The anatomy of a DQG certificate for fluorine azide (FNNN) with N1–F at 2.7 Å, (10e, 10o)

The model geometry is planar Cs, with these bond lengths in Å: N1–F 1.35; N1–N2 1.24; N2–N3 1.13. Angles: N1–N2–N3 180°, F–N1–N2 113°. From there N1–F is set to 2.7 Å, the pieces moving rigidly. H is the Coulomb Hamiltonian of 10 electrons in the 10 natural orbitals of a ¹A′ CASSCF/STO-3G solution, with 10 inner orbitals (8 a′, 2 a″) kept full. This finite model is defined by its integrals in double precision, and its lower bounds say nothing about the continuum.

Orbitals (Cs labels; main atomic weights):
1 (a′): σ(N–N); N2 2s 44%, N3 2p 38%
2 (a′): σ(N–N); N2 2p 42%, N1 2p 37%
3 (a′): in-plane π(N–N); N2 2p 61%, N3 2p 27%
4 (a″): nonbonding π; N1 2p 53%, N3 2p 47%
5 (a′): σ(N1–F); F 2p 54%, N1 2p 31%
6 (a′): σ*(N1–F); F 2p 46%, N1 2p 36%
7 (a″): π*(N–N); N2 2p 36%, N3 2p 35%
8 (a′): in-plane π*(N–N); N3 2p 39%, N2 2p 39%
9 (a′): σ*(N–N); N2 2s 41%, N1 2p 33%
10 (a′): σ*(N–N); N2 2p 42%, N3 2p 22%, N3 2s 14%

The determinant Φ with occupations |2222200000⟩ lies at −258.7741 hartree. E is H's lowest singlet eigenvalue, in millihartree (mEh) from there, and −E will be called the correlation energy. Which spin and symmetry blocks of the D, Q and G conditions carry the lower bound, and which squares hold its slack?

Energy bounds are rounded outwards (lower ones down, upper ones up). The gaps and percentages that follow come from the printed numbers, except the channels' shares in Φ and Ψ, which are rounded to add up to 100%.

⟨H⟩ is linear in the one- and two-electron density matrices (the moments), so its minimum under conditions that every state obeys is a lower bound, here certified in interval arithmetic. The minimizing moments are called the optimum. With annihilators a, occupations n = a†a and their total N, ⟨B†B⟩ ≥ 0 for any linear combination B of monomials aa (D), a†a† (Q) or a†a (G). The moments are spin-invariant, and obey the sum rules ⟨X(N − 10)⟩ = ⟨XS_z⟩ = 0 for X = 1 or a†a. So the 10 electrons form 15 singlet and 30 triplet pairs, as do the 10 holes. The singlet operators are P(p,q) = (a_p↑a_q↓ + a_q↑a_p↓)/√2, P(p,p) = a_p↑a_p↓ and C(p,q) = (a†_p↑a_q↑ + a†_p↓a_q↓)/√2, and the triplets are represented by R(p,q) = a_p↑a_q↑ and M(p,q) = a†_p↑a_q↓. Each condition thus splits into a singlet and a triplet channel, which are matrices with a row for each operator.

Full CI (9,996 ¹A′ functions) gives a state Ψ with the leading weights |2222200000⟩ 0.474, |2222020000⟩ 0.397, |2212110100⟩ 0.020, |2220202000⟩ 0.018, |2220022000⟩ 0.015, |2221101100⟩ 0.0089 and occupations 1.987, 1.974, 1.932, 1.885, 1.078, 0.910, 0.115, 0.080, 0.027, 0.011. With such a weight, Φ may lie well above the Hartree–Fock determinant, which would make relative gaps look smaller. Another singlet lies only about 38 mEh higher, so an optimum may resemble a mixture of states more than Ψ. Ψ proves E ≤ −454.2 and is numerically exact, so a lower bound's gap to that is its own slack. DQG gives E ≥ −499.9 in 1.8 s, a gap of 45.7 mEh, or 10% of the correlation energy.

The multipliers found write H − L = Σ w B†B, with L the bound and w ≥ 0 in mEh, up to the sum rules and the spin average. So in Φ the squares add up to −L = 499.9 mEh. These are the largest, with the leading terms of each normalized B (all such details are uncertified).
block | terms of B that annihilate Φ | its other terms | w | ⟨B†B⟩ in Φ | product
G singlet A′ | 0.53 C(5,6) + 0.34 C(6,6) − 0.25 C(2,10) + … | 0.48 C(6,5) + 0.41 C(5,5) − 0.13 C(2,2) − 0.11 C(4,4) + … | 996 | 0.24 | 239
G singlet A′ | 0.47 C(2,9) + 0.35 C(9,10) − 0.35 C(4,7) + … | −0.18 C(7,4) + 0.12 C(8,5) − 0.11 C(5,5) + 0.11 C(1,1) + 0.11 C(6,3) + … | 1834 | 0.066 | 121
G singlet A′ | 0.68 C(2,10) + 0.43 C(1,9) − 0.29 C(3,8) + … | 0.22 C(5,5) − 0.13 C(8,3) − 0.12 C(3,3) + 0.10 C(4,4) − 0.10 C(1,1) + … | 1382 | 0.038 | 52.5
G singlet A′ | 0.70 C(3,8) + 0.39 C(2,10) + 0.21 C(5,6) + … | −0.23 C(4,4) + 0.20 C(6,5) + 0.18 C(2,2) + 0.15 C(1,1) − 0.11 C(5,5) + … | 263 | 0.046 | 12.1
That is 85% of the sum.

In Ψ they add up to the gap, and the bound would be exact if every B annihilated Ψ. These are the largest there.
block | terms of B that annihilate Φ | its other terms | w | ⟨B†B⟩ in Ψ | product
G singlet A′ | 0.47 C(2,9) + 0.35 C(9,10) − 0.35 C(4,7) + … | −0.18 C(7,4) + 0.12 C(8,5) − 0.11 C(5,5) + 0.11 C(1,1) + 0.11 C(6,3) + … | 1834 | 0.0025 | 4.59
G singlet A′ | 0.68 C(2,10) + 0.43 C(1,9) − 0.29 C(3,8) + … | 0.22 C(5,5) − 0.13 C(8,3) − 0.12 C(3,3) + 0.10 C(4,4) − 0.10 C(1,1) + … | 1382 | 0.0023 | 3.18
Q singlet A′ | 0.83 P†(1,1) + 0.33 P†(2,2) + 0.30 P†(3,3) + … | 0.09 P†(8,8) + 0.08 P†(7,7) + 0.05 P†(9,9) + 0.05 P†(10,10) + 0.02 P†(6,6) + … | 407 | 0.0045 | 1.83
G triplet A′ | 0.72 M(1,1) − 0.37 M(7,7) − 0.27 M(8,8) + … | −0.04 M(8,3) − 0.02 M(9,2) − 0.01 M(6,5) + 0.01 M(7,4) + … | 306 | 0.0055 | 1.68
That is 25% of the sum.

Each channel's share of those two sums, over all its squares before rounding, and the bound without it:
channel | rows | in Φ | in Ψ | E ≥ without it | factor on the gap
D singlet | 55 | 4% | 8% | −512.2 | ×1.27
D triplet | 45 | < 1% | 6% | −504.0 | ×1.09
Q singlet | 55 | 5% | 12% | −511.8 | ×1.26
Q triplet | 45 | < 1% | 5% | −500.6 | ×1.02
G singlet | 100 | 88% | 52% | −2328 | ×41.0
G triplet | 100 | 3% | 17% | −511.0 | ×1.24

Without the G singlet, the optimum violates G, for example on orbitals 4 [nonbonding π] and 7 [π*(N–N)]. Take B₁ = a†₄↑a₇↑ and B₂ = a†₄↓a₇↓.
rounded mean of | Ψ | optimum
B₁†B₁ = (1−n₄↑)n₇↑ = n₇↑ − n₄↑n₇↑ | 0.055 | −0.052
B₂†B₂ = (1−n₄↓)n₇↓ = n₇↓ − n₄↓n₇↓ | 0.055 | −0.052
B₁†B₂ = a†₇↑a₄↑a†₄↓a₇↓ = −a†₄↓a†₇↑a₇↓a₄↑ | 0.014 | −0.217
The last column's −0.052 for B₁ is already impossible, and the cross term makes it worse. For B = B₁ + B₂, ⟨B†B⟩ = −0.052 − 0.052 − 2×0.217 = −0.538, against 0.138 in Ψ.

Without the D singlet, the optimum violates D, for example on orbitals 4 [nonbonding π] and 7 [π*(N–N)]. Take B₁ = a₄↓a₄↑ and B₂ = a₇↓a₇↑.
rounded mean of | Ψ | optimum
B₁†B₁ = n₄↑n₄↓ | 0.926 | 0.716
B₂†B₂ = n₇↑n₇↓ | 0.041 | 0.017
B₁†B₂ = a†₄↑a†₄↓a₇↓a₇↑ | −0.187 | −0.202
In the last column the cross term's size exceeds the Cauchy–Schwarz limit √(0.716×0.017) = 0.110. For B = B₁ + 3B₂, ⟨B†B⟩ = 0.716 + 9×0.017 − 6×0.202 = −0.343, against 0.173 in Ψ.

Without the Q singlet, the optimum violates Q, for example on orbital 4 [nonbonding π]. For B = a†₄↑a†₄↓, B†B = (1−n₄↑)(1−n₄↓) = 1 − n₄↑ − n₄↓ + n₄↑n₄↓ has the mean 0.041 in Ψ, but −0.042 in that optimum.

Without the G triplet, the optimum violates G, for example on orbitals 2 [σ(N–N)] and 9 [σ*(N–N)]. Take B₁ = a†₂↑a₂↓ and B₂ = a†₉↑a₉↓.
rounded mean of | Ψ | optimum
B₁†B₁ = (1−n₂↑)n₂↓ = n₂↓ − n₂↑n₂↓ | 0.0096 | 0.0063
B₂†B₂ = (1−n₉↑)n₉↓ = n₉↓ − n₉↑n₉↓ | 0.0103 | 0.0059
B₁†B₂ = a†₂↓a₂↑a†₉↑a₉↓ = a†₂↓a†₉↑a₉↓a₂↑ | −0.0057 | −0.0098
In the last column the cross term's size exceeds the Cauchy–Schwarz limit √(0.0063×0.0059) = 0.0061. For B = B₁ + B₂, ⟨B†B⟩ = 0.0063 + 0.0059 − 2×0.0098 = −0.0074, against 0.0085 in Ψ.

Without the D triplet, the optimum violates D, for example on orbitals 4 [nonbonding π] and 7 [π*(N–N)]. For B = a₇↑a₄↑, B†B = n₄↑n₇↑ has the mean 0.002 in Ψ, but −0.015 in that optimum.

Dropping a single symmetry block of G gives these lower bounds, and factors on the gap.
symmetry | rows | singlet | triplet
A′ | 68 | −2326 (×41.0) | −511.0 (×1.24)
A″ | 32 | −504.5 (×1.10) | −500.0 (×1.00)